Ge–H stretches of (chloromethyl)germane with 2 quanta

In (chloromethyl)germane (SMILES Cl[CH2][GeH3]), take 3 Ge–H bonds that share their Ge atom, namely those of the GeH₃ group, and no other motion. With Δrᵢ a bond's extension and Morse parameters a = 1.45 Å⁻¹, let xᵢ = aᵢΔrᵢ ∈ ℝ, pᵢ = −i∂/∂xᵢ and yᵢ = 1 − exp(−xᵢ). Masses, angles and B3LYP/def2-SVP force constants, rounded, give in cm⁻¹

H = 35.6(p₁² + p₂² + p₃²) − 0.33p₁p₂ − 0.32(p₁p₃ + p₂p₃) + 32500(y₁² + y₂²) + 31500y₃² + 130y₁y₂ + 110(y₁y₃ + y₂y₃).

With eigenvalues E₀ ≤ E₁ ≤ … counted by multiplicity, enclose the cluster E₄ to E₉, in which the bonds share 2 quanta. All claims are about this model, not about experiment.

Bounds, including derived ones and the highest Ritz value, are rounded outwards (lower ones down, upper ones up), and the fraction paid for each cross term is rounded up (even if exact). Percentages come from the printed numbers.

Uncoupled, the Morse levels are 2151.279(v + ½) − 35.6(v + ½)² for bonds 1, 2 and 2117.924(v + ½) − 35.6(v + ½)² for bond 3. In products of those states the cluster's diagonal energies are 7272.9 for |200⟩, |020⟩; 7344.2 for |110⟩; 7310.8 for |101⟩, |011⟩; 7206.1 for |002⟩. Moving one quantum gives elements such as ⟨200|H|110⟩ = −3.7, ⟨200|H|101⟩ = −3.9, ⟨110|H|101⟩ = −2.8 and ⟨101|H|011⟩ = −2.7; for harmonic bonds 1 and 2 with a single quantum it would be −0.165·30.21 + 65/30.21 = −2.8, where 30.21 is √(32500/35.6). The eigenvalues of this block are the usual local-mode estimate, and are not bounds.

To count levels, pay for each cross term out of its two squares (2|ab| ≤ a² + b²). That leaves 0.99 of the pᵢ² terms and (0.995, 0.995, 0.996) of the yᵢ² terms, so H is at least a sum of Morse oscillators with levels 2135.137(v + ½) − 35.244(v + ½)² for bonds 1, 2 and 2103.088(v + ½) − 35.244(v + ½)² for bond 3. It gives E₄ ≥ 7154.9, which is 50.9 too low. But it has just 10 states with at most 2 quanta, and the lowest of the others, |003⟩, proves E₁₀ ≥ 9046.5.

That is 1702 above the highest Ritz value in those 10 products, 7344.97, so Temple's inequality, with that Ritz vector's variance, gives E₉ ≥ 7344.77. For the other levels it would divide by spacings inside the cluster. Lehmann's method needs only the outer gap: if (H − λ)(H − 9046.5) is negative on a j-dimensional space, then E_(10−j) > λ. The table gives the distance between Lehmann's and Ritz's bounds before rounding (but with their floating-point margins), for three levels and for the widest in the cluster, which is also given relative to the cluster's spread of 139.

quanta in the basis | functions | E₀ | E₄ | E₉ | widest | widest/spread | time
≤ 2 | 10 | 0.0015 | 0.16 | 0.19 | 0.24 | 0.17% | 40 ms
≤ 4 | 35 | 7.6×10⁻⁶ | 0.016 | 0.017 | 0.021 | 0.015% | 60 ms
≤ 6 | 84 | 1.1×10⁻⁷ | 0.00015 | 0.00014 | 0.00019 | 0.00014% | 100 ms
≤ 8 | 165 | 6.2×10⁻⁸ | 2.6×10⁻⁶ | 1.9×10⁻⁶ | 2.9×10⁻⁶ | 2.1×10⁻⁶% | 500 ms

The best enclosures are 3183.60512 ≤ E₀ ≤ 3183.60513 and the following. The last column is the Ritz state's weight on products with all quanta in one bond, uncertified.

level | enclosure | block's eigenvalue | which is | weight
E₄ | [7205.75941, 7205.75943] | 7205.8334 | too high | 1.00
E₅ | [7271.83477, 7271.83479] | 7271.9164 | too high | 0.98
E₆ | [7272.50376, 7272.50377] | 7272.5813 | too high | 0.99
E₇ | [7308.43471, 7308.43473] | 7308.5159 | too high | 0.02
E₈ | [7313.81620, 7313.81621] | 7313.8771 | too high | 0.01
E₉ | [7344.88870, 7344.88871] | 7344.9587 | too high | 0.005

The same calculation encloses the lower clusters. The lowest 3 levels of a cluster span [36.579, 36.580] with 1 quantum and [66.744, 66.745] with 2. So for these Ge–H bonds the span provably grows from 1 to 2 quanta.

Gaps and ratios use the printed bounds unless stated. Intermediate decimals and uncertified values are each rounded from full precision.